Checking a proposed bound for a compass model in a field on a star with four arms

Each site has a spin ½ with Pauli matrices X, Y, Z, and a string is a product of these. A bound on the lowest eigenvalue E₀ is claimed by adding the numbered lines. Is the proof sound, and is the claim true?
  (a) H = −X₁X₂ − Y₁Y₃ − X₁X₄ − Z₁Z₅ − X₁ − 2X₂ − 2X₃ − 2X₄ − 2X₅
    (1) −X₁ ≥ −1
    (2) −2X₂ ≥ −2
    (3) −X₁X₂ ≥ −1
    (4) −2X₃ − Y₁Y₃ ≥ −√5, as these anticommute
    (5) −2X₄ ≥ −2
    (6) −X₁X₄ ≥ −1
    (7) −2X₅ − Z₁Z₅ ≥ −2, as when one string is ±1 the rest have mean 0
    Claim: E₀ ≥ −9 − √5
  (b) H = 2X₁X₂ + 2Y₁Y₃ + 2Z₁Z₄ + 2X₁X₅ − X₁ − X₂ − X₃ − X₄ − X₅
    (1) 2X₁X₂ − X₁ − X₂ ≥ −2, as the strings commute, and their product keeps the three terms from all being negative
    (2) 2Y₁Y₃ + 2Z₁Z₄ + 2X₁X₅ ≥ −2√3, as these anticommute
    (3) −X₄ ≥ −1
    (4) −X₅ ≥ −1
    Claim: E₀ ≥ −4 − 2√3
  (c) H = −4Z₁Z₂ − 4Y₁Y₃ − 4X₁X₄ − 4X₁X₅ − X₁ − X₂ − X₃ − X₄ − X₅
    (1) −X₁ ≥ −1
    (2) −X₂ ≥ −1
    (3) −4Z₁Z₂ − 4Y₁Y₃ − 4X₁X₄ − 4X₁X₅ ≥ −8, as these anticommute
    (4) −X₃ ≥ −1
    (5) −X₄ ≥ −1
    (6) −X₅ ≥ −1
    Claim: E₀ ≥ −13

Proved bounds are rounded outwards (lower ones down, upper ones up). Percentages come from the rounded numbers as printed.

(a) Line by line:
(1) (−X₁)² = 1, so the minimum is −1.
(2) (−2X₂)² = 4, so the minimum is −2.
(3) (−X₁X₂)² = 1, so the minimum is −1.
(4) (−2X₃ − Y₁Y₃)² = 5, so the minimum is −√5.
(5) (−2X₄)² = 4, so the minimum is −2.
(6) (−X₁X₄)² = 1, so the minimum is −1.
(7) (−2X₅ − Z₁Z₅)² = 5, so the minimum is −√5, not −2. It is reached where no one string is ±1.
The left sides add up to H. With line (7) corrected, the argument proves only E₀ ≥ −1 − 2 − 1 − √5 − 2 − 1 − √5 = −7 − 2√5 ≥ −11.4722, against the claimed −9 − √5 ≈ −11.2361.

For an upper bound, take these blocks side by side (unnormalized, with Z = 1 on ↑):
  5|↑↑↑⟩ + 4|↑↑↓⟩ + 6|↑↓↑⟩ + 5|↑↓↓⟩ + 5|↓↑↑⟩ + 6|↓↑↓⟩ + 4|↓↓↑⟩ + 5|↓↓↓⟩ on sites 1, 3 and 5, with ⟨X₁⟩ = 49/51, ⟨X₃⟩ = ⟨X₅⟩ = 50/51, ⟨Y₁Y₃⟩ = ⟨Z₁Z₅⟩ = 10/51
  |↑⟩ + |↓⟩ on site 2, with ⟨X₂⟩ = 1
  |↑⟩ + |↓⟩ on site 4, with ⟨X₄⟩ = 1
A term's mean is the product of its parts' means in the blocks. This gives ⟨H⟩ = −49/51 − 10/51 − 49/51 − 10/51 − 49/51 − 2 − 2·(50/51) − 2 − 2·(50/51) = −571/51 ≤ −11.1960. That does not contradict the claim.

On any set of mutually anticommuting strings P, Σ⟨P⟩² ≤ 1, because the operator Σ⟨P⟩P has the mean Σ⟨P⟩² and squares to that same number. These inequalities can be added with weights. The weighted sets
  2 × {X₂}
  2 × {Y₁Y₃, X₃}
  2 × {X₄}
  1 × {X₁X₂, Y₁Y₃, Z₁Z₅}
  1 × {Y₁Y₃, X₁X₄, Z₁Z₅}
  1 × {Y₁Y₃, Z₁Z₅, X₁}
  2 × {Z₁Z₅, X₅}
add up to ⟨X₁X₂⟩² + 5⟨Y₁Y₃⟩² + ⟨X₁X₄⟩² + 5⟨Z₁Z₅⟩² + ⟨X₁⟩² + 2⟨X₂⟩² + 2⟨X₃⟩² + 2⟨X₄⟩² + 2⟨X₅⟩² ≤ 11. By Cauchy–Schwarz, with each squared coupling divided by its coefficient in that sum,
  ⟨H⟩² ≤ 11·(1 + 1/5 + 1 + 1/5 + 1 + 4/2 + 4/2 + 4/2 + 4/2) = 627/5,
so E₀ ≥ −11.1983. The claim is true, though its proof was not sound.

Hence −11.1983 ≤ E₀ ≤ −11.1960, a gap of 0.021% of the trial energy's depth below the spectrum's mean (at 0). Numerically (uncertified) E₀ ≈ −11.19615, so the lower bound has 93% of the slack.

(b) Line by line:
(1) (X₁X₂)(−X₁) = −X₂, so when the first two terms are negative the third is positive. The cheapest term to give up leaves −2.
(2) (2Y₁Y₃ + 2Z₁Z₄ + 2X₁X₅)² = 12, so the minimum is −2√3.
(3) (−X₄)² = 1, so the minimum is −1.
(4) (−X₅)² = 1, so the minimum is −1.
The left sides add up to H − (−X₃), not to H. With the missing term bounded by its size, the argument proves only E₀ ≥ −2 − 2√3 − 1 − 1 − 1 = −5 − 2√3 ≥ −8.4642, against the claimed −4 − 2√3 ≈ −7.4641.

For an upper bound, take these blocks side by side:
  |↑↑↑⟩ + 2|↑↑↓⟩ + 2|↑↓↑⟩ + 3|↑↓↓⟩ − 3|↓↑↑⟩ − 2|↓↑↓⟩ − 2|↓↓↑⟩ − |↓↓↓⟩ on sites 1, 3 and 4, with ⟨X₁⟩ = −7/9, ⟨X₃⟩ = ⟨X₄⟩ = 8/9, ⟨Y₁Y₃⟩ = ⟨Z₁Z₄⟩ = −4/9
  |↑⟩ + |↓⟩ on site 2, with ⟨X₂⟩ = 1
  |↑⟩ + |↓⟩ on site 5, with ⟨X₅⟩ = 1
This gives ⟨H⟩ = 2·(−7/9) + 2·(−4/9) + 2·(−4/9) + 2·(−7/9) + 7/9 − 1 − 8/9 − 8/9 − 1 = −71/9 ≤ −7.8888. That is below the claimed bound, so the claim is false.

Hence −8.4642 ≤ E₀ ≤ −7.8888, a gap of 7.3% of the trial energy's depth below the spectrum's mean (at 0). Numerically E₀ ≈ −7.8990, so the lower bound has 98% of the slack.

(c) Line by line:
(1) (−X₁)² = 1, so the minimum is −1.
(2) (−X₂)² = 1, so the minimum is −1.
(3) X₁X₄ and X₁X₅ commute, and leave the cross term 2(−4X₁X₄)(−4X₁X₅) = 32X₄X₅. The square is 64 + 32X₄X₅, so the minimum is −4√6, not −8.
(4) (−X₃)² = 1, so the minimum is −1.
(5) (−X₄)² = 1, so the minimum is −1.
(6) (−X₅)² = 1, so the minimum is −1.
The left sides add up to H. With line (3) corrected, the argument proves only E₀ ≥ −1 − 1 − 4√6 − 1 − 1 − 1 = −5 − 4√6 ≥ −14.7980, against the claimed −13.

For an upper bound, start from the state with X₁ = X₂ = X₃ = X₄ = X₅ = 1. With c = cos θ and s = sin θ, U = exp(iθG/2) has U†PU = cP + i·sPG if P anticommutes with G. Apply U in turn for
  G = Z₁Y₃, c₁ = 12/13, s₁ = −5/13
  G = Z₁Y₂, c₂ = 12/13, s₂ = 5/13
Only products of the fixed strings have nonzero means in the starting state, so ⟨Z₁Z₂⟩ = s₂ = 5/13, ⟨Y₁Y₃⟩ = −s₁c₂ = 60/169, ⟨X₁X₄⟩ = ⟨X₁X₅⟩ = ⟨X₁⟩ = c₁c₂ = 144/169, ⟨X₂⟩ = c₂ = 12/13, ⟨X₃⟩ = c₁ = 12/13, ⟨X₄⟩ = ⟨X₅⟩ = 1. This gives ⟨H⟩ = −4·(5/13) − 4·(60/169) − 4·(144/169) − 4·(144/169) − 144/169 − 12/13 − 12/13 − 1 − 1 = −2446/169 ≤ −14.4733. That is below the claimed bound, so the claim is false.

Hence −14.7980 ≤ E₀ ≤ −14.4733, a gap of 2.2% of the trial energy's depth below the spectrum's mean (at 0). Numerically E₀ ≈ −14.4891, so the lower bound has 95% of the slack.